Which solvable potential comes closest to a sum of two powers?

In the continuum in three dimensions, H = −∇² + V(r) (ħ = 1, mass ½), with V(r) = r^(3/2) − 1/r. With n radial nodes, bound the levels (n = 1, ℓ = 0), (n = 0, ℓ = 2), (n = 1, ℓ = 1) and (n = 2, ℓ = 0) by pointwise comparison with solvable potentials. Errors, in brackets, are relative to the kinetic energy.

Bounds are rounded outwards (lower ones down, upper ones up). Errors and the gap come from the printed numbers.

Let U be V plus the centrifugal term. If U − W ≥ c everywhere, min–max puts each level above c plus W's level, and U − W ≤ c puts it below. Each c is proved in interval arithmetic, for rounded parameters. Only some of the forms tried are listed. On each side the last is the best, leaving aside any that barely improves on a simpler one. Errors are measured from the middle of the node count's interval.

For n = 1, ℓ = 0, U = r^(3/2) − 1/r, and a validated node count gives 4.780 < E < 4.781, with a kinetic energy near 2.65.
- The Coulomb form, W = s(s − 1)/r² − b/r, has the level −b²/(2n + 2s)². With s = 1 and b = 5.26: W = −5.26/r and U − W ≥ 4.676, tightest at r ≈ 1.5. Adding −(5.26/4)² ≈ −1.729 gives E ≥ 2.94 (69%).
- The Pöschl–Teller form, W = α²s(s − 1)/sinh²(αr) − α²b(b + 1) sech²(αr), has the level −α²(b − s − 2n)² if b > s + 2n. With α = 0.35, s = 0.79 and b = 8.62: W = −0.02032275/sinh²(0.35r) − 10.158239 sech²(0.35r) and U − W ≥ 8.698, tightest at r ≈ 0.33 and 2.5. Adding −(0.35·5.83)² ≈ −4.164 gives E ≥ 4.53 (9.5%).
- From below, the search found no gain from moving s away from 1 in the Coulomb form.
- The oscillator form, W = s(s − 1)/r² + b²r², has the level b(4n + 2s + 1). With s = 1 and b = 0.745: W = 0.555025r² and U − W ≤ 0.123, tightest at r ≈ 2.2. Adding 0.745·7 ≈ 5.215 gives E ≤ 5.34 (21%).
- The trigonometric Rosen–Morse form, W = s(s − 1)α²/sin²(αr) − bα cot(αr), has the level −b²/(2n + 2s)² + α²(n + s)² inside a wall at π/α. With α = 0.77, s = 1.36 and b = 3.17: W = 0.29028384/sin²(0.77r) − 2.4409 cot(0.77r) and U − W ≤ 2.334, tightest at r ≈ 0.47 and 2.6. Adding 1.8172² − (3.17/4.72)² ≈ 2.851 gives E ≤ 5.19 (15%).
- From above, the search found no gain from moving s away from 1 in the oscillator form.
The gap is 25%. This is how far the two best curves lie from U:
r | 0.27 | 0.67 | 2.1 | 2.8 | 3.5
probability inside r | 2% | 15% | 48% | 85% | 98%
Pöschl–Teller, below | 0.076 | 0.340 | 0.077 | 0.043 | 0.544
trigonometric Rosen–Morse, above | 1.140 | 0.167 | 0.171 | 0.041 | 2.725

For n = 0, ℓ = 2, U = r^(3/2) − 1/r + 6/r², and a validated node count gives 5.1903 < E < 5.1904, with a kinetic energy near 2.60.
- Coulomb, with s = 3 and b = 9.21: W = 6/r² − 9.21/r and U − W ≥ 6.932, tightest at r ≈ 2.0. Adding −(9.21/6)² ≈ −2.356 gives E ≥ 4.57 (24%).
- Pöschl–Teller, with α = 0.19, s = 2.83 and b = 21.9: W = 0.18695829/sinh²(0.19r) − 18.104511 sech²(0.19r) and U − W ≥ 18.3035, tightest at r ≈ 1.3 and 2.8. Adding −(0.19·19.07)² ≈ −13.1283 gives E ≥ 5.175 (0.59%).
- Oscillator, with s = 3 and b = 0.75: W = 6/r² + 0.5625r² and U − W ≤ 0.088, tightest at r ≈ 2.1. Adding 0.75·7 ≈ 5.250 gives E ≤ 5.34 (5.8%).
- Trigonometric Rosen–Morse, with α = 0.53, s = 3.76 and b = 8.53: W = 2.91506784/sin²(0.53r) − 4.5209 cot(0.53r) and U − W ≤ 2.5527, tightest at r ≈ 1.4 and 2.7. Adding 1.9928² − (8.53/7.52)² ≈ 2.6846 gives E ≤ 5.238 (1.8%).

For n = 1, ℓ = 1, U = r^(3/2) − 1/r + 2/r², and a validated node count gives 6.4016 < E < 6.4017, with a kinetic energy near 3.15.
- Coulomb, with s = 2 and b = 9.18: W = 2/r² − 9.18/r and U − W ≥ 6.917, tightest at r ≈ 2.0. Adding −(9.18/6)² ≈ −2.341 gives E ≥ 4.57 (58%).
- Pöschl–Teller, with α = 0.21, s = 1.83 and b = 18.9: W = 0.06698349/sinh²(0.21r) − 16.586451 sech²(0.21r) and U − W ≥ 16.3579, tightest at r ≈ 0.85 and 3.0. Adding −(0.21·15.07)² ≈ −10.0153 gives E ≥ 6.342 (1.9%).
- Oscillator, with s = 2 and b = 0.708: W = 2/r² + 0.501264r² and U − W ≤ 0.421, tightest at r ≈ 2.5. Adding 0.708·9 ≈ 6.372 gives E ≤ 6.80 (13%).
- Trigonometric Rosen–Morse, with α = 0.57, s = 2.66 and b = 6.75: W = 1.43462844/sin²(0.57r) − 3.8475 cot(0.57r) and U − W ≤ 3.088, tightest at r ≈ 0.92 and 3.1. Adding 2.0862² − (6.75/7.32)² ≈ 3.502 gives E ≤ 6.59 (6.0%).

For n = 2, ℓ = 0, U = r^(3/2) − 1/r, and a validated node count gives 7.548 < E < 7.549, with a kinetic energy near 3.73.
- Pöschl–Teller, with α = 0.24, s = 0.76 and b = 16.2: W = −0.01050624/sinh²(0.24r) − 16.049664 sech²(0.24r) and U − W ≥ 14.77, tightest at r ≈ 0.35 and 3.4. Adding −(0.24·11.44)² ≈ −7.538 gives E ≥ 7.23 (8.5%).
- Trigonometric Rosen–Morse, with α = 0.61, s = 1.64 and b = 5.02: W = 0.39055616/sin²(0.61r) − 3.0622 cot(0.61r) and U − W ≤ 3.783, tightest at r ≈ 0.54 and 3.4. Adding 2.2204² − (5.02/7.28)² ≈ 4.455 gives E ≤ 8.24 (19%).
- Oscillator, with s = 1 and b = 0.685: W = 0.469225r² and U − W ≤ 0.65, tightest at r ≈ 2.8. Adding 0.685·11 ≈ 7.535 gives E ≤ 8.19 (17%).

By these comparisons, the step from (n = 1, ℓ = 0) up to (n = 0, ℓ = 2) is between −0.02 and 0.71, which leaves their order open.